Rydberg blockade on a 23-site patch of the square lattice, at detuning Δ = 2

23 atoms sit on a square grid of spacing 1 (dots are empty):
  .  .  .  .  1  .
  .  .  .  2  3  4
  .  5  6  7  8  .
  9 10 11 12 13 14
 15 16 17 18 19 20
  .  .  .  . 21 22
  .  .  .  . 23  .
A radius of 2.1 blockades 82 pairs. No such pair may be doubly excited. In units of half the Rabi frequency, H = −Σ σˣᵢ − Δk on the allowed configurations, where k counts excited atoms and Δ = 2. Bound the lowest energy E₀.

Bounds, including those on Hψ/ψ, ⟨k⟩ and the cliques' levels, are rounded outwards (lower ones down, upper ones up). Widths come from the printed bounds.

Keeping the blockade only inside the cliques {1,2,3,4,8}, {5,6,7,11}, {9,10,15,16}, {12,17,18,19}, {13,14,20}, {21,22,23} enlarges the space, which can only lower the energy. Each clique is then a superatom whose drive grows as √size, with lowest level −(2 + √(4 + 4×5))/2 > −3.45, −(2 + √(4 + 4×4))/2 > −3.237 and −(2 + √(4 + 4×3))/2 = −3, so E₀ ≥ −3.45 − 3×3.237 − 2×3 = −19.161.

Off-diagonal elements are ≤ 0, so E₀ ≥ min Hψ/ψ for any ψ > 0 (Barta). The N(k) configurations with k excitations leave at most F(k) atoms free to be excited. Take ψ = 0.83ᵏ. Then Hψ/ψ (last column) is lowest for an excited set that leaves the most free:
k | N | such a set | its free atoms | F | −k/0.83 − 2k − 0.83F ≥
0 | 1 | {} | {1…23} | 23 | −19.09
1 | 23 | {23} | {1…18,20} | 19 | −18.98
2 | 171 | {20,23} | {1…12,15,16,17} | 15 | −18.86
3 | 503 | {1,14,23} | {5,6,7,9,10,11,15,16,17,18} | 10 | −17.92
4 | 552 | {5,15,18,23} | {1,2,3,4,8,14} | 6 | −17.8
5 | 198 | {5,12,15,20,23} | {1,3,4} | 3 | −18.52
6 | 14 | {1,5,12,15,20,23} | {} | 0 | −19.23
So this ψ gives E₀ ≥ −19.23. From above, ψ = 1.1ᵏ weights the rows by N×1.21ᵏ ≈ 1, 27.8, 250, 891, 1183, 514, 43.9. The unrounded weights give ⟨k⟩ ≥ 3.6984, so E₀ ≤ −(2 + 2/1.1)⟨k⟩ ≤ −14.12.

Now let ψ be any function of k. Barta gives E₀ ≥ −18.28 if every ratio r(k) = ψ(k+1)/ψ(k) has F(k)r(k) ≤ 18.28 − 2k − k/r(k−1). Rounding each down:
  r(0) = 18.28/23 → 0.7947
  r(1) = (18.28 − 2 − 1/0.7947)/19 → 0.7906
  r(2) = (18.28 − 4 − 2/0.7906)/15 → 0.7833
  r(3) = (18.28 − 6 − 3/0.7833)/10 → 0.845
  r(4) = (18.28 − 8 − 4/0.845)/6 → 0.9243
  r(5) = (18.28 − 10 − 5/0.9243)/3 → 0.9568
and finally 18.28 − 12 − 6/0.9568 ≈ 0.0091 ≥ 0. This is a tridiagonal eigenproblem with squared off-diagonals (k+1)F(k) = 23, 38, 45, 40, 30, 18. Rayleigh's upper bound replaces F(k) by its mean (k+1)N(k+1)/N(k), giving 23, 2²×171/23 ≈ 29.7, 3²×503/171 ≈ 26.5, 4²×552/503 ≈ 17.6, 5²×198/552 ≈ 8.97, 6²×14/198 ≈ 2.55.

Barta's and Rayleigh's bounds, each optimized separately, with parameters counted after symmetry and widths relative to the 3.527 that driving provably gains below −12:
  ψ(k), from the two tridiagonal eigenvalues (6 parameters): [−18.2785, −14.3525], 111%
  a factor per excited atom (23 parameters, 0.1 s): [−18.0870, −15.4349], 75%
  × a function of k (28 parameters, 0.2 s): [−17.1119, −15.4449], 47%
  × a factor per free atom (49 parameters, 0.3 s): [−15.9617, −15.5067], 13%
  eigenvector (all 1462 configurations): [−15.5271, −15.5270]

Eigenvectors also give E₀ ≥ −14.4147 at Δ = 1.75 and −16.7141 at 2.25. By concavity in Δ, the ground state's ⟨k⟩ lies between 4(15.527 − 14.4147) = 4.4492 and 4(16.7141 − 15.527) = 4.7484.